Weighted clusters for the spin-1/2 Heisenberg model on the breathing pyrochlore lattice, J = (1, −0.8)

Spins 1/2 sit on the infinite breathing pyrochlore lattice. Its 3D cell has four sites (A1 to A4), and A2(0,0,1) is A2 shifted by (0,0,1) cells. Each cell's twelve bonds form two symmetry classes:
class 1, J₁ = 1: A1–A2, A1–A3, A1–A4, A2–A3, A2–A4, A3–A4 (making tetrahedra)
class 2, J₂ = −0.8: A1–A2(0,0,1), A1–A3(0,−1,0), A1–A4(−1,0,0), A2–A3(0,−1,−1), A2–A4(−1,0,−1), A3–A4(−1,1,0) (making tetrahedra)
H = Σ J Sᵢ·Sⱼ counts each bond once, with ħ = 1. Bound the ground-state energy per site, e.

Bounds are rounded outwards (lower ones down, upper ones up), and a tiny safety margin can shift even round values. Unless stated otherwise, gaps and percentages come from the printed numbers.

Let c₁, c₂ be the means of ⟨S·S⟩ over each class. Then e = 1.5 c₁ − 1.2 c₂. Adding angular momenta shows −c₂ ≥ −1/4 on a bond and 3c₁ ≥ −3/4 on a triangle (A1, A2, A4). Multiplying by 1.2 and 0.5 and summing gives e ≥ −0.6750.

Any state bounds e from above. These repeat a unit along the given cell vectors, perhaps with commuting or disjoint gates on top, so that interval arithmetic can evaluate them on the infinite lattice.
optimized unit | repeated by | e ≤
eight unentangled spins | (1,0,0) (1,−1,1) (0,1,1) | −0.425 + 10⁻⁶
eight spins with 24 commuting gates exp(−iθSᶻSᶻ), one a bond, in local axes | (1,0,0) (1,−1,1) (0,1,1) | −0.4946
one 16-site cluster | (1,1,1) (1,0,2) (1,−1,−1) | −0.5008
one 16-site cluster joined by three 4-site gates | (1,1,1) (1,0,2) (1,−1,−1) | −0.5008

For Anderson's cluster bound, spread one cell's total couplings, 6 for c₁ and −4.8 for c₂, over the matching terms in a cluster, to make an operator W. Averaged over its symmetry copies, ⟨W⟩ = 4e in the ground state, so e ≥ λ/4 for its lowest eigenvalue λ. The weights can be tuned, and other terms added with weights that cancel over equivalent places, since neither changes that average. These are six of 46 clusters tried with tuned weights, each the best trade-off of bound and simplicity in its size range, except III, picked as a weaker contrast:
I, A1 with four of its six neighbours: A1, A2, A3, A4, A2(0,0,1)
II, A1 with its six neighbours and one further site: A1, A2, A3, A4, A2(0,0,1), A3(0,−1,0), A4(−1,0,0), A1(0,0,−1)
III, a class-1 bond with four of its eight neighbours and two further sites: A1, A2, A3, A4, A1(0,0,−1), A2(0,0,1), A3(1,−1,0), A4(−1,1,0)
IV, a class-1 triangle with eight of its ten neighbours: A1, A2, A4, A3, A3(0,−1,−1), A1(0,0,−1), A4(−1,0,−1), A3(0,−1,0), A3(1,−1,0), A1(1,0,0), A4(−1,0,0)
V, A1 with three of its six neighbours and nine further sites: A1, A2, A3, A4, A1(1,0,0), A1(0,1,0), A1(0,0,−1), A2(1,0,1), A2(0,1,1), A3(1,−1,0), A3(0,−1,−1), A4(−1,1,0), A4(−1,0,−1)
VI, a class-1 tetrahedron with its twelve neighbours: A1, A2, A3, A4, A1(1,0,0), A1(0,1,0), A1(0,0,−1), A2(0,0,1), A3(0,−1,0), A4(−1,0,0), A2(1,0,1), A2(0,1,1), A3(1,−1,0), A3(0,−1,−1), A4(−1,1,0), A4(−1,0,−1)

The table has certified lower bounds on e, with the number of free weights in brackets. The gap is from a row's best bound to the best trial state's energy, relative to that energy's magnitude, 0.5008.
cluster | sites | bonds by class | equal weights | tuned weights | added pair terms | added four-site terms | gap | seconds
I | 5 | 6+1 | −0.6213 | −0.6056 (3) | none free | −0.6056 (4) | 21% | <0.1
II | 8 | 6+7 | −0.6086 | −0.5685 (7) | −0.5670 (12) | −0.5578 (57) | 11% | 0.2
III | 8 | 6+4 | −0.5904 | −0.5904 (1) | none free | −0.5904 (2) | 18% | 0.2
IV | 11 | 6+12 | −0.5884 | −0.5547 (9) | −0.5521 (23) | not run | 10% | 0.6
V | 13 | 6+18 | −0.5904 | −0.5458 (4) | −0.5454 (9) | −0.5450 (144) | 8.8% | 43
VI | 16 | 6+24 | −0.5881 | −0.5450 (1) | none free | not run | 8.8% | 14
On V, tuned weights close 50% of the gap from −0.5904, added pair terms 0.45% and added four-site terms 0.45%.

Number the sites of V from 1 to 13. Each row's terms share its weight evenly.
for | terms | equal weight | mean in a ground state of that W | tuned weight
c₁ | 1–2, 1–3, 1–4 | 3 | −0.237 | 2.38
c₁ | 2–3, 2–4, 3–4 | 3 | −0.210 | 3.62
c₂ | 2–7, 3–6, 4–5 | −0.8 | 0.175 | −2.13
c₂ | 2–11, 2–13, 3–9, 3–12, 4–8, 4–10 | −1.6 | 0.175 | −4.26
c₂ | 5–8, 5–10, 6–9, 6–12, 7–11, 7–13 | −1.6 | 0.250 | 1.06
c₂ | 8–10, 9–12, 11–13 | −0.8 | 0.250 | 0.53
Equal weights let c₂ be 0.175 on 2–11 but 0.250 on the equivalent 8–10. Tuning gives these two terms the weights −0.71 and 0.18, and both means become 0.214 in a mixture of the tuned W's lowest states. For total Sᶻ = 1/2, 3/2, 5/2, 7/2, 9/2, W's lowest levels are −2.1830, −2.1830, −2.1350, −2.0030, −1.7920, and no other sector goes below the least of them. With these rounded weights, interval Cholesky factorization proves W ≥ −2.1831, so e ≥ −0.5458.

That optimum still tells apart operators that the lattice makes equivalent. Added terms equalize the sets (a) and (b) in turn, each the best of up to four tried, using three of the five further free weights.
set | added terms | mean just before its turn | weight
(a) | S·S on 1–8, 1–9, 1–10, 1–11, 1–12, 1–13 | −0.086 | 0.316
(a) | S·S on 2–5, 2–6, 3–5, 3–7, 4–6, 4–7 | −0.095 | −0.156
(a) | S·S on 2–10, 2–12, 3–8, 3–13, 4–9, 4–11 | −0.095 | −0.16
(b) | S·S on 1–5, 1–6, 1–7 | −0.084 | 0.16
(b) | S·S on 2–8, 2–9, 3–10, 3–11, 4–12, 4–13 | −0.094 | −0.16
The six earlier weights are now 2.636, 3.364, −2.126, −4.263, 1.059, 0.53. With this rounding, W ≥ −2.1815, so e ≥ −0.5454, a gain of 0.0004. With unrounded weights, the two steps bring 41% and 59% of the gain.

The best lower bound is the table's entry for V with added four-site terms, whose certificate isn't printed. So −0.5450 ≤ e ≤ −0.5008, which is 0.0758 to 0.1200 below the unentangled state's −0.425. Diagonalizing 20 sites with periods (1,0,2) (1,−1,−1) (0,2,1) gives an uncertified −0.5117.
uncertified mean | optimum of cluster V | best trial state | difference × coefficient in e
c₁ | −0.1917 | −0.1696 | 0.0332
c₂ | 0.2144 | 0.2054 | 0.0108
The last column adds up to 0.0440, which differs from cluster V's gap of 0.0442 owing to rounding.

Retuning cluster V, without added terms, at other values of J₂ gives these bounds, beside its uncertified means:
J₂ | e ≥ | c₁ | c₂
−1.4 | −0.7505 | −0.17 | 0.24
−1.2 | −0.6804 | −0.18 | 0.23
−1 | −0.6118 | −0.18 | 0.23
−0.6 | −0.4839 | −0.20 | 0.20
−0.4 | −0.4294 | −0.22 | 0.16
0 | −0.3751 | −0.25 | 0.00
Used as a trial state at another J₂, the original ground state has energy e + (1.5 c₂)(J₂ + 0.8), which can't be below that row's bound. Since e ≤ −0.5008, J₂ = −0.4 gives c₂ ≥ (−0.4294 + 0.5008)/0.6 ≥ 0.119.